Stability against breakup of charges (−2, +3, +3, −2) of masses (10, 5, 3, 1) in a plane

Four point charges move in a continuous plane, with H = Σ pᵢ²/2mᵢ + Σᵢ<ⱼ qᵢqⱼ/rᵢⱼ and ħ = 1. Particles 1 to 4 have charges −2, +3, +3, −2 and masses 10, 5, 3, 1. E is the bottom of the spectrum, at zero total momentum. Labels such as 12 name groups of particles. Is there a bound state, and by how much?

All bounds are rounded outwards (lower ones down, upper ones up). Percentages come from the printed numbers and, except the first trial function's, are rounded down.

By the HVZ theorem the continuum starts at the lowest breakup into two fragments. A trial energy proves binding only against lower bounds on those. A fragment with no attraction counts as 0, and a pair with attraction −g/r and ν = 1/mᵢ + 1/mⱼ has −2g²/ν. Triples are bounded below by a verified local energy (Barta) or by their pairs. Upper bounds come from Gaussians or from their own breakups. Rounded outwards:
12: g = 6, ν = 0.3, energy −240
13: g = 6, ν = 13/30, energy [−166.154, −166.153]
24: g = 6, ν = 1.2, energy −60
34: g = 6, ν = 4/3, energy −54
123: [−240.384, −240.000], not shown to be below its pair 12
124: [−249.964, −248.455], at least 3.5% below its pair 12
134: [−175.837, −174.890], at least 5.2% below its pair 13
234: [−60.096, −60.000], not shown to be below its pair 24

The breakups are:
fragments | their charges | energy
12 + 34 | +1, +1 | −294
124 + 3 | −1, +3 | [−249.964, −248.455]
123 + 4 | +4, −2 | [−240.384, −240.000]
13 + 24 | +1, +1 | [−226.154, −226.153]
134 + 2 | −1, +3 | [−175.837, −174.890]
234 + 1 | +4, −2 | [−60.096, −60.000]
14 + 23 | −4, +6 | 0
The lowest is 12 + 34.

A first trial function is exp(−Σ aᵢⱼrᵢⱼ²), with a₁₂ = 630, a₁₃ = 2.0, a₂₄ = 0.26, a₃₄ = 32 and the rest zero. Its kinetic energy is Σaν ≈ (630 × 0.3 + 2.0 × 13/30 + 0.26 × 1.2 + 32 × 4/3) ≈ 232.8. Each ⟨1/r⟩ is √(2π/Ω), where Ω is the pair's resistance in a network of conductances aᵢⱼ: Ω₁₂ = 0.001587, Ω₁₃ = 0.4429, Ω₁₄ = 0.4668, Ω₂₃ = 0.4441, Ω₂₄ = 0.4680, Ω₃₄ = 0.03103. The potential energy is −6 × 62.92 − 6 × 3.766 + 4 × 3.669 + 9 × 3.761 − 6 × 3.664 − 6 × 14.23 ≈ −459.0. The total, about −226.2, is 23% short of −294.000.

Sums of such Gaussians, with every aᵢⱼ locally optimized as a random search adds terms, under a growing cap on their widths, give in ball arithmetic the upper bounds U. Margins are relative, and rounded down.
Gaussians | U | margin below −294.000 | seconds
1 | −229.6 | −22.0% | 0.06
3 | −277.5 | −5.62% | 0.3
8 | −291.6 | −0.817% | 0.8
20 | −293.407 | −0.202% | 1.9
60 | −293.716 | −0.0966% | 3.8
200 | −293.903 | −0.0330% | 11

The best U stays 0.097 above the fragments' upper bound, with ⟨r₂₄⟩ = 14 in the last trial state. So no binding is found, though these bounds don't exclude it. A separate splitting of H into triples gives E ≥ −314.02, so the binding energy is at most 20.1.